Moment bounds for ions of spin 1/2 and 1 joined by a ligand at 150°

The cluster has five orbitals and seven electrons, with model parameters in eV:
- ion A: orbital d₁ at ε = 1; U = 4
- ligand L: orbitals x and y at ε = −6; U = 4, J = 1.2
- ion B: orbitals d₁ and d₂ at ε = −1.8; U = 4, J = 0.6
Each atom has Σ εᵢnᵢ + U Σ nᵢ↑nᵢ↓, plus Kanamori's (U − 5J/2)nᵢnⱼ − 2J Sᵢ·Sⱼ + J(c†ᵢ↑c†ᵢ↓cⱼ↓cⱼ↑ + h.c.) for each pair of its orbitals. The hopping −t Σσ (c†ᵢσ cⱼσ + h.c.) has t = 0.77 for A(d₁)–L(x); t = −0.77 for B(d₁)–L(x); t = 0.21 for A(d₁)–L(y) and B(d₁)–L(y).

E(S) is this finite model's lowest energy with total spin S, measured from −12.4 eV, the rounded minimum without hopping. Do high-degree operators on single atoms or bilinears between atoms give the better lower bound?

Bounds are rounded outwards (lower ones down, upper ones up). Gaps and percentages come from the printed numbers, and those marked ≤ are rounded up.

Writing n(s) for n electrons with spin s, the interacting atoms have these lowest energies at and near their fillings:
- A: 0(0) at 0; 1(1/2) at 1; 2(0) at 6
- L: 2(0) at −9.2; 2(1) at −11.6; 3(1/2) at −12; 4(0) at −12
- B: 1(1/2) at −1.8; 2(0) at −0.2; 2(1) at −1.4; 3(1/2) at 3.6

Without hopping, a lowest state has 1(1/2) on A, 4(0) on L and 2(1) on B, at 1 − 12 − 1.4. With it, numerical eigenvectors give E(1/2) ≤ −0.25658 and E(3/2) ≤ −0.24438. For certified lower bounds we minimize ⟨H⟩ over symmetric moments that make ⟨X†Y⟩ positive semidefinite for X and Y in one list for the whole cluster, in a state annihilated by Σnᵢ − 7, by the total Sᶻ − S and S⁺, and by operators that lead to an impossible sector. The list always has 1, c, c† and the bilinears within each atom.

One route adds the bilinears between atoms, which gives the D, Q and G conditions. The other makes each interacting atom's density matrix positive, and adds the spin-½ parts of its cubic operators c†cc and quintic ones c†c†ccc, with adjoints, in which just one orbital, a hopping one, appears an odd number of times. For example, with L's orbitals numbered in order, the commutator of c₁↑ with that atom's energy is −6c₁↑ + 4n₁↓c₁↑ + 0.4n₂↑c₁↑ + 1.6n₂↓c₁↑ − 1.2S⁻₂c₁↓ + 1.2c†₁↓c₂↓c₂↑. Spin dressing adds Sᶻc↑ + S⁻c↓, with an ion's spin and another atom's hopping electron.

constraints | moments for each S | seconds | E(1/2) ≥ | E(3/2) ≥ | gap/|E(1/2)|
atomic density matrices | 127, 127 | 0.2 | −0.414 | −0.24445 | 61%
those + cubic | 277, 277 | 0.6 | −0.2616 | −0.24441 | 2.0%
those + cubic + quintic | 549, 549 | 2.1 | −0.2612 | −0.24439 | 1.8%
DQG | 273, 273 | 0.4 | −0.25659 | −0.24439 | ≤0.01%
DQG + atomic density matrices | 285, 285 | 0.6 | −0.25659 | −0.24439 | ≤0.01%
both routes | 645, 645 | 2.1 | −0.25659 | −0.24439 | ≤0.01%
both + spin dressing | 847, 847 | 4.3 | −0.25659 | −0.24439 | ≤0.01%

For the doublet, which hopping takes down to −0.257 eV, DQG ends within 0.01 meV, while the atomic route leaves 4.62 meV. The trial states put the quartet 12.2 meV above the doublet, and the table proves at least 12.19 meV. These are some uncertified optimal moments for S = 1/2, each rounded on its own, where a hop is Σσ (c†c + h.c.).

mean of | first row | with cubic | DQG | last row | trial state, symmetrized
electrons in A(d₁) | 1.000 | 1.018 | 1.025 | 1.025 | 1.025
electrons in L(x) | 1.919 | 1.950 | 1.953 | 1.953 | 1.953
electrons in L(y) | 1.999 | 1.997 | 1.997 | 1.997 | 1.997
electrons in B(d₁) | 1.000 | 1.022 | 1.025 | 1.025 | 1.025
electrons in B(d₂) | 1.082 | 1.012 | 1.000 | 1.000 | 1.000
spin squared on A | 0.750 | 0.735 | 0.730 | 0.730 | 0.730
spin squared on B | 1.888 | 1.951 | 1.966 | 1.966 | 1.966
hop A(d₁)–L(x) | 0.533 | 0.329 | 0.316 | 0.316 | 0.316
hop A(d₁)–L(y) | 0.022 | 0.075 | 0.072 | 0.072 | 0.072
hop L(x)–B(d₁) | −0.531 | −0.325 | −0.315 | −0.315 | −0.315
hop L(y)–B(d₁) | 0.021 | 0.074 | 0.072 | 0.072 | 0.072
spin product of A and B | −0.918 | −0.955 | −0.960 | −0.960 | −0.960

Scaling every hopping changes the comparison as follows, leaving out S = 3/2 (within 1 meV throughout).

S | factor | E(S) ≤ | with cubic | gap | DQG | gap
1/2 | 0.25 | −0.015932 | −0.015956 | 0.15% | −0.015933 | ≤0.01%
1/2 | 0.5 | −0.063823 | −0.06417 | 0.54% | −0.063824 | ≤0.01%
1/2 | 2 | −1.03817 | −1.0941 | 5.4% | −1.03818 | ≤0.01%
1/2 | 4 | −3.96224 | −4.152 | 4.8% | −3.96225 | ≤0.01%